Random isotopes in a harmonic edge-centred honeycomb lattice: the zero-point energy

Atoms of mass 1 on the infinite edge-centred honeycomb lattice (A sites at the corners of hexagons and B sites on their edges) have one displacement x each. An A site (2/5 of all) has 3 neighbours, and a B site has 2 neighbours. A bond costs ½K(x_i − x_j)², with K = 1. Independently, with probability 1/5, each B atom has its mass multiplied by 4.
Bound the quantum ground-state energy per atom, e, with ħ = 1.

Bounds and ranges, including those in percent, are rounded outwards (lower ends down, upper ends up). Gaps and other percentages come from the printed bounds.

Let ξ = 1 or 1/4 be the factor on a B atom's inverse mass, so that ξ_k = ⟨ξᵏ⟩ = 0.85, 13/16, 0.803125, 205/256. With D the force-constant matrix in mass-weighted coordinates, e = ½ tr √D per atom. This is 0.715152 to 0.715199 if every ξ = 1, and 0.523206 to 0.523235 if every ξ = 1/4. It is jointly concave in the ξ's and, as a trace norm, jointly convex in their square roots. By Jensen's inequality, the uniform crystal with ξ = 0.85 gives e ≤ 0.68460, and that with ξ = 0.81 = ⟨√ξ⟩² gives e ≥ 0.67598. With Φ the force constants, D has the spectrum of D′ = √Φ M⁻¹ √Φ, which is linear in the ξ's. Raising one ξ lowers D′^(−1/2), and with it the slope of e in any other, so e is also concave in the probability. Two pure domains thus give e ≥ 4/5 × 0.715152 + 1/5 × 0.523206 ≥ 0.67676.

At most μ₀ = 1 mode per atom can have ω > 0. The moments μ_k = tr Dᵏ per atom are sums over closed walks on the atoms. Staying has the weight 3/m on A and 2/m on B, and stepping along a bond −K/m. Using one B atom j times brings a factor ξ_j:
μ₁ = 1.2 + 1.2ξ₁ = 2.22
μ₂ = 3.6 + 2.4ξ₁ + 2.4ξ₂ = 7.59
μ₃ = 10.8 + 10.8ξ₁ + 7.2ξ₂ + 4.8ξ₃ = 29.685
μ₄ = 32.4 + 43.2ξ₁ + 33.6ξ₂ + 4.8ξ₁² + 19.2ξ₃ + 9.6ξ₄ = 122.9955

Now 2e sums ω over the modes, and μ_k sums ω²ᵏ. By Hölder's inequality, e ≤ ½√(μ₀μ₁) ≤ 0.7450 and e ≥ ½√(μ₁³/μ₂) ≥ 0.6003. Polynomials that are nonnegative for ω ≥ 0 and have no odd power beyond ω, summed over the modes, do better:
(ω − 1)²(ω − 2)²(ω² + 6ω + 11) = ω⁶ − 12ω⁴ + 75ω² − 108ω + 44 ≥ 0, so 216e ≤ 44μ₀ + 75μ₁ − 12μ₂ + μ₃, or e ≤ 0.6904.
ω(ω − 1.5)²(ω − 2)²(244ω³ + 1708ω² + 4309ω + 4116) = 244ω⁸ − 3194ω⁶ + 16155.25ω⁴ − 47655ω² + 37044ω ≥ 0, so 74088e ≥ 47655μ₁ − 16155.25μ₂ + 3194μ₃ − 244μ₄, or e ≥ 0.6475.

Such polynomials with n double roots need the moments up to μ_2n, and the best roots are Gauss nodes. The moments are exact, from an expansion in the fluctuations of ξ with the listed number of terms.
n | μ_2n/μ_(2n−1) | terms | e ≥ | e ≤ | gap/upper bound | seconds from n − 1 to n
2 | 4.14 | 18 | 0.652 | 0.690 | 5.5% | 0.002
3 | 4.35 | 48 | 0.6645 | 0.6817 | 2.5% | 0.002
4 | 4.46 | 118 | 0.6709 | 0.6791 | 1.2% | 0.003
5 | 4.53 | 277 | 0.6732 | 0.6782 | 0.74% | 0.003
6 | 4.58 | 632 | 0.67486 | 0.67773 | 0.42% | 0.006
8 | 4.65 | 3199 | 0.67599 | 0.67735 | 0.20% | 0.01
10 | 4.70 | 15534 | 0.67646 | 0.67721 | 0.11% | 0.06
12 | 4.73 | 74237 | 0.67668 | 0.67714 | 0.068% | 0.3
14 | 4.75 | 347441 | 0.676804 | 0.677097 | 0.043% | 2
16 | 4.77 | 1605199 | 0.676875 | 0.677077 | 0.030% | 12
In all, 0.676875 ≤ e ≤ 0.677077.

The random mixture lies 0.01% to 0.05% above two pure domains, so zero-point motion strictly favours demixing. At other probabilities, with n = 15 or the domains for the lower bound:
probability | μ₁ | μ₂ | e ≥ | e ≤ | excess over domains
0.1 | 2.31 | 7.995 | 0.695959 | 0.696175 | at most 0.032%
0.25 | 2.175 | 7.3875 | 0.667266 | 0.667530 | 0.008% to 0.055%
0.5 | 1.95 | 6.375 | 0.61930 | 0.61964 | 0.01% to 0.08%
0.75 | 1.725 | 5.3625 | 0.57119 (domains) | 0.57156 | at most 0.065%
0.9 | 1.59 | 4.755 | 0.542400 (domains) | 0.542622 | at most 0.041%